Ising model on the breathing kagome lattice, with J₁, J₂, W and h

The infinite breathing kagome lattice has sites (0,0), (2,0), (0,2), repeated with periods (5,0) and (0,5), with metric R² = x² + xy + y². Each site has a spin σ = ±1, and H = Σ J σᵢσⱼ + Σ W σᵢσⱼσₖ − Σ h σᵢ, counting each pair once, with couplings labelled by symmetry class. W acts on every image of the equilateral triangle (0,−3), (−3,0), (0,0) (1/3 per site).

class | R² | example | pairs per site
1 | 4 | (0,0) to (2,0) | 1
2 | 9 | (−3,0) to (0,0) | 1

Bound the ground-state energy per site, E₀, for (J₁, J₂, W, h) = (5, 1, −2, 5), (3, −1, 1, 1) and (−6, 1, 1, 1).

With spatial averages M = ⟨σ⟩, C = ⟨σᵢσⱼ⟩ and T = ⟨σᵢσⱼσₖ⟩, the energy per site is E = J₁C₁ + J₂C₂ + (1/3)WT − hM. An inequality that holds in every state of a small cluster can be averaged over all the cluster's symmetry images. That makes it a linear constraint on these moments in any configuration, periodic or not. Below, a, b, c, … are the values on a cluster's sites, in order, and brackets give the classes of their pairs. Each step adds a constraint that the last optimum violates, and minimizes E again. The steps were picked from a wider search, with the final certificate known.

For (5, 1, −2, 5), E = −5M + 5C₁ + C₂ − (2/3)T. Term by term, E ≥ −35/3 at the moments (M, C₁, C₂, T) = (1, −1, −1, 1).
On the pair a (0,0), b (2,0) [in class 1], L₁ = ⟨(1−a)(1−b)⟩ = 1 − 2M + C₁ ≥ 0. It was −2 at the last optimum; now linear programming gives E ≥ −20/3 at (0, −1, −1, 1).
On the equilateral triangle a (0,0), b (2,0), c (0,2) [all pairs in class 1], ⟨(a+b+c)²⟩ = 3 + 6C₁ ≥ 1, as the sum is odd, so L₂ = 1 + 3C₁ ≥ 0. It was −2; now E ≥ −5 at (1/3, −1/3, −1, 1).
On (0,−3), (−3,0), (0,0) [all pairs in class 2], (a+b+c)² ≥ 1 gives L₃ = 1 + 3C₂ ≥ 0. It was −2; now E ≥ −13/3 at (1/3, −1/3, −1/3, 1).
On (0,−3), (−3,0), (0,0) [all pairs in class 2; abc in T], L₄ = ⟨(1−a)(1−b)(1−c)⟩ = 1 − 3M + 3C₂ − T ≥ 0. It was −2; now E ≥ −11/3 at (1/3, −1/3, 1/3, 1).
The certificate is E + 11/3 = 2L₁ + L₂ + (1/3)L₄ + (1/3)(1 − T), in which no term is negative. From above, a search of periodic cells suggests σ = −1 only where 2x + y ≡ 0, 7 mod 10 (6-site cell). Per cell 4 of 6 and 2 of 6 pairs are antiparallel, which matches the optimum, so E₀ = −11/3.
Relative to the ordering energy (a uniformly random configuration’s energy minus this one’s), 11/3, the gap went 218%, 82%, 36%, 18%, 0, and dropping one constraint reopens it to 73% (L₁), 55% (L₂) or 18% (L₄). For general couplings the multipliers are (h − J₂)/2 on L₁, (2J₁ + J₂ − h)/6 on L₂, J₂/3 on L₄ and (−J₂ − W)/3 on (1 − T). Varying h alone, the proof holds for 1 ≤ h ≤ 11. Below 1 the structure is beaten by σ = +1 only where x + y ≡ 0 mod 5 (3-site cell), with moments (−1/3, −1/3, −1/3, 1). Above 11 it is beaten by σ = +1 everywhere, with moments (1, 1, 1, 1).

For (3, −1, 1, 1), E = −M + 3C₁ − C₂ + (1/3)T. With L₁ to L₄, E ≥ −8/3 at (1/3, −1/3, 1, −1).
On (0,−3), (−3,0), (0,0), add these lines, whose means follow the arrows:
  −(a + b + c) → −3M
  −(ab + ac + bc) → −3C₂
  3abc → 3T
Over 2³ states the least sum is −3, so L₅ = 1 − M − C₂ + T ≥ 0. It was −4/3; now E ≥ −20/9 at (1/3, −1/3, 1, 1/3).
The certificate is E + 20/9 = (1/3)L₁ + (8/9)L₂ + (1/3)L₅ + (2/3)(1 − C₂). Take σ = −1 only where x − y ≡ 0 mod 3 (9-site cell). Per cell 6 of 9 and 0 of 9 pairs are antiparallel, which matches the optimum, so E₀ = −20/9.
Relative to the ordering energy, 20/9, the gap went 20%, 0, and dropping one constraint reopens it to 20% (L₁), 80% (L₂) or 20% (L₅). The simpler choice of σ = −1 only where 2x + y ≡ 0, 7 mod 10 (6-site cell) has moments (1/3, −1/3, 1/3, 1), so the certificate's nonzero terms are L₅ = 4/3 and 1 − C₂ = 2/3, and it lies (1/3)·(4/3) + (2/3)·(2/3) = 8/9 above the lower bound.

For (−6, 1, 1, 1), E = −M − 6C₁ + C₂ + (1/3)T. With L₁ to L₅, E ≥ −7 at (1/3, 1, −1/3, −1).
The certificate is E + 7 = (1/3)L₄ + 6(1 − C₁) + (2/3)(1 + T). Take σ = −1 only where x − y ≡ 0, 2, 13 mod 15 (9-site cell). Per cell 0 of 9 and 6 of 9 pairs are antiparallel, which matches the optimum, so E₀ = −7.
Relative to the ordering energy, 7, dropping one constraint reopens the gap to 6.3% (L₄). For general couplings the multipliers are (J₂ + h)/6 on L₄, (h − J₂)/2 on L₅, −J₁ on (1 − C₁) and (2J₂ + W − h)/3 on (1 + T). Varying h alone, the proof holds for 1 ≤ h ≤ 3. Above 3 the structure is beaten by σ = +1 everywhere, with moments (1, 1, 1, 1).

The searches whose results were kept took 0.4 s.